Cutting a C₉H₉ cation with one hexagon into fragments: lower bounds in the Hubbard model

The neutral parent is C₉H₉, with the SMILES [CH2]C(=C)c1ccccc1. Its nine carbons, numbered in that order, have one π orbital each, and the nine bonds are 1–2–3, 4–5–6–7–8–9, 2–4 and 4–9. The Hamiltonian is H = −t Σ hᵢⱼ + U Σ nᵢ↑nᵢ↓, where hᵢⱼ = Σσ (c†ᵢσ cⱼσ + h.c.) hops along a bond. Here t = 1 and U = 4, so energies are in units of t.

We bound E₀, the lowest energy of this finite lattice model with eight π electrons, using interacting pieces of at most six atoms.

Bounds are rounded outwards (lower ones down, upper ones up). Gaps and percentages come from the printed numbers.

From above, the best determinant found, with Sᶻ = 1, gives −5.007 and a Lanczos vector of spin 0 over 15,876 determinants gives E₀ ≤ −6.103, with a hopping energy of −9.02. For a lower bound, put xᵢ = nᵢ − 1 and qᵢ = xᵢ²/2. Since Σxᵢ = −1, the on-site terms equal 4Σqᵢ − 2, and any multiple μ(Σxᵢ + 1) can be subtracted. If H is cut into pieces, E₀ is at least the sum of their lowest eigenvalues, each taken over all electron numbers N and spins S (Anderson's bound).

Start with the hexagons with linking pieces. A linking piece is a bond that those rings miss, with its neighbours if that makes at most six. Each term is shared equally among those of the two pieces that contain it. Here μ = −1.2, which leaves a constant of −0.8.

piece | how many | N, S | energy ≥
−(h₁₂ + h₂₃ + h₂₄) − 0.5(h₄₅ + h₄₉) + 4(q₁ + q₂ + q₃) + 2(q₄ + q₅ + q₉) + 1.2(x₁ + x₂ + x₃) + 0.6(x₄ + x₅ + x₉) | 1 | 5, 1/2 | −2.335
−0.5(h₄₅ + h₄₉) − (h₅₆ + h₆₇ + h₇₈ + h₈₉) + 2(q₄ + q₅ + q₉) + 4(q₆ + q₇ + q₈) + 0.6(x₄ + x₅ + x₉) + 1.2(x₆ + x₇ + x₈) | 1 | 5, 1/2 | −3.389

So E₀ ≥ −0.8 − 2.335 − 3.389 = −6.524. The pieces' ground states disagree: ⟨h₄₅⟩ is 0.70 in {4, 5, 6, 7, 8, 9} but 0.94 in {1, 2, 3, 4, 5, 9} (the symmetry-averaged trial state has 0.97), and ⟨q₄⟩ is 0.142 in {4, 5, 6, 7, 8, 9} but 0.215 in {1, 2, 3, 4, 5, 9} (the trial state has 0.148). Moving a little of a term to the piece where it contributes the higher energy raises the sum.

The next table tunes the shares, then adds a free-electron piece that spans the whole graph (its minimum is −Σ|one-electron levels|), and then lets overlapping pieces trade terms Sᵢ·Sⱼ, xᵢxⱼ and longer hops that cancel in the sum. Each entry has its own tuned μ. A piece that lies inside a larger one is dropped.

pieces | how many | atoms in each | equal | tuned | free piece | trades | gap/hopping energy | seconds
bonds | 9 | 2 | −11.204 | −11.147 | −9.290 | −9.290 | 35% | 1.1
stars (an atom and its neighbours) | 7 | 3–4 | −7.617 | −7.182 | −7.182 | −7.051 | 11% | 2.2
connected triples | 11 | 3 | −8.316 | −7.962 | −7.811 | −7.504 | 16% | 2.7
hexagons with linking pieces | 2 | 6 | −6.518 | −6.301 | −6.301 | −6.248 | 1.6% | 9.0
connected sets of four | 14 | 4 | −8.183 | −6.940 | −6.940 | −6.850 | 8.3% | 3.5
bonds with all their neighbours | 7 | 4–6 | −7.574 | −6.804 | −6.804 | −6.686 | 6.5% | 7.5

For the hexagons with linking pieces, the three steps remove 52%, 0% and 13% of the equal shares' gap.

Here is a whole certificate on the hexagons with linking pieces, with the shares from the column “trades” rounded. Here μ = −1.24, which leaves a constant of −0.76. One piece is left with no terms. A piece's slack is its mean in the trial state less its bound.

piece | copies | N, S | energy ≥ | slack
−(h₁₂ + h₂₃ + h₂₄) − 0.32(h₄₅ + h₄₉) + 0.09h₅₉ + 4(q₁ + q₂ + q₃) + 2.22q₄ + 0.28(q₅ + q₉) + 1.24(x₁ + x₂ + x₃) + 0.58x₄ + 0.08(x₅ + x₉) − 0.12(x₄x₅ + x₄x₉) − 0.21x₅x₉ + 0.06(S₄·S₅ + S₄·S₉) + 0.13S₅·S₉ | 1 | 4, 1 | −2.166 | 0.097
−0.68(h₄₅ + h₄₉) − (h₅₆ + h₆₇ + h₇₈ + h₈₉) − 0.09h₅₉ + 1.78q₄ + 3.72(q₅ + q₉) + 4(q₆ + q₇ + q₈) + 0.66x₄ + 1.16(x₅ + x₉) + 1.24(x₆ + x₇ + x₈) + 0.12(x₄x₅ + x₄x₉) + 0.21x₅x₉ − 0.06(S₄·S₅ + S₄·S₉) − 0.13S₅·S₉ | 1 | 6, 0 | −3.331 | 0.056

So E₀ ≥ −0.76 − 2.166 − 3.331 = −6.257. The slacks add up to 0.153, which is this certificate's gap up to rounding, and 63% of that lies in the piece on {1, 2, 3, 4, 5, 9}. The best entry in the table of all the cuts gives −6.248 ≤ E₀ ≤ −6.103.